Binary alloy on the simple cubic lattice, with V₁, V₃ and V₄

The infinite simple cubic lattice consists of the integer points (x, y, z), with metric R² = x² + y² + z². Each site has an occupation n = 0 or 1, and H = Σ V nᵢnⱼ, counting each pair once, with couplings labelled by symmetry class. A solute atom has n = 1, and a host atom n = 0.

class | R² | example | pairs per site
1 | 1 | (0,0,0) to (1,0,0) | 3
3 | 3 | (0,0,0) to (1,1,1) | 4
4 | 4 | (0,0,0) to (2,0,0) | 3

Bound the least energy per site E₀ at each concentration θ from 0 to 1/4, for (V₁, V₃, V₄) = (5, −4, 5).

With spatial averages θ = ⟨n⟩ and P = ⟨nᵢnⱼ⟩, the energy per site is E = 3V₁P₁ + 4V₃P₃ + 3V₄P₄. An inequality that holds in every state of a small cluster can be averaged over all the cluster's symmetry images. That makes it a linear constraint on these moments in any configuration, periodic or not. Below, a, b, c, … are the values on a cluster's sites, in order, and brackets give the classes of their pairs. Coexisting domains of two structures attain the chord between their points (θ, E). Kanamori's method proves a chord to be E₀ by writing E minus the chord as a sum of nonnegative terms.

For (5, −4, 5), E = 15P₁ − 16P₃ + 15P₄. A search of periodic cells suggests these structures, with moments (θ, P₁, P₃, P₄):
I: the pure host; (0, 0, 0, 0); E = 0
II: solute atoms only at (0,0,0), (1,1,1), with periods (2,2,0), (2,0,2), (0,2,2) (16-site cell, space group Fd-3m); (1/8, 0, 1/16, 0); E = −1
III: solute atoms only at (0,0,0), (0,3,0), with periods (1,0,1), (1,2,−1), (−1,2,1) (8-site cell, space group Cmmm); (1/4, 1/24, 1/8, 0); E = −11/8

On the triangle a (0,0,0), b (2,0,0), c (1,1,1) [ac, bc in class 3; ab in 4], the integer N = a+b−c has ⟨N⟩ = θ and ⟨N²⟩ = 3θ − 4P₃ + 2P₄, so N(N−1) ≥ 0 gives L₁ = θ − 2P₃ + P₄ ≥ 0.
Chord I–II is exact, as E + 8θ = 8L₁ + 15P₁ + 7P₄ ≥ 0.
On the 15-site cluster a (0,0,−1), b (−1,−1,0), c (0,−1,0), d (1,−1,0), e (−1,0,0), f (0,0,0), g (1,0,0), k (−1,1,0), l (0,1,0), m (1,1,0), o (0,−1,1), p (−1,0,1), r (0,0,1), s (1,0,1), t (0,1,1), add these lines, whose means follow the arrows:
  a + r − f → θ
  af + bc + be + cd + cf + dg + ef + ek + fg + fl + fr + gm + kl + lm + or + pr + rs + rt → 18P₁
  −(ab + ad + ak + am + br + cp + cs + dr + eo + et + go + gt + kr + lp + ls + mr) → −16P₃
  2(cl + eg) + ar + bd + bk + dm + km + ot + ps → 11P₄
  ce + cg + el + gl − (cr + er + gr + lr) → 0, in a further class 2, with R² = 2
Over 2¹⁵ states the least sum is −1, so L₂ = 1 + θ + 18P₁ − 16P₃ + 11P₄ ≥ 0.
On a (1,0,−1), b (0,1,−1), c (1,1,−1), d (0,0,0), e (1,0,0), f (2,0,0), g (0,1,0), k (1,1,0), l (2,1,0), m (0,2,0), o (1,2,0), p (0,0,1), r (1,0,1), s (0,1,1), t (1,1,1), u (2,1,1), v (1,2,1), add:
  2(d + r + s) + a + b + f + m + u + v − 2(k + p) → 8θ
  6(ck + kl + ko) + 4(ek + gk + kt) + 2(dp + pr + ps) + ac + ae + bc + bg + de + dg + ef + er + fl + gm + gs + lu + mo + ov + rt + st + tu + tv → 54P₁
  2kp − 2(ag + al + be + bo + cf + cm + eu + ft + gv + lv + mt + ou) − 4(cd + dt + es + gr + lr + os) → −46P₃
  6(ct + eo + gl) + 2(ar + bs + df + dm + rv + su) → 30P₄
  2(cl + co + lo) + ce + cg + el + go + lt + ot − (ak + bk + fk + km + ku + kv) − 2(dk + kr + ks) → 0, in class 2
  ap + bp + fp + mp + pu + pv − (ao + bl + cu + cv + fo + lm) → 0, in a further class 5, with R² = 5
Over 2¹⁷ states the least sum is −2, so L₃ = 1 + 4θ + 27P₁ − 23P₃ + 15P₄ ≥ 0.
On a cluster of 18 sites, optimized weights (not listed), checked on all 2¹⁸ states, give L₄ = 1 + 14θ + 24P₁ − 44P₃ + 26P₄ ≥ 0.
Chord II–III is not proved: E − (−3θ − 283/416) = (69/208)L₂ + (23/104)L₃ + (53/416)L₄ + (491/104)P₄ ≥ 0 falls 23/416 short, at moments (35/208, 7/1248, 33/416, 0) for which no structure was found.

The formation energies E − 14θ are −11/4 (II) and −39/8 (III). A linear program at fixed θ also bounds E₀, starting from the range that the one-site moment leaves each term alone (Fréchet's inequalities). The table gives its bound at the θ of II and III as larger clusters are admitted, and the worst gap there, relative to the 9/4 by which III beats a random arrangement with the same θ, which has E = 7/8.

θ | 1/8 | 1/4 | gap
each term alone (Fréchet) | −2 | −4 | 117%
plus L on ≤ 3 sites | −1 | −2 | 28%
plus L on ≤ 15 sites | −1 | −11/8 | 0
plus L on ≤ 17 sites | −1 | −11/8 | 0
plus L on ≤ 18 sites | −1 | −11/8 | 0

The searches whose results were kept took 1 s.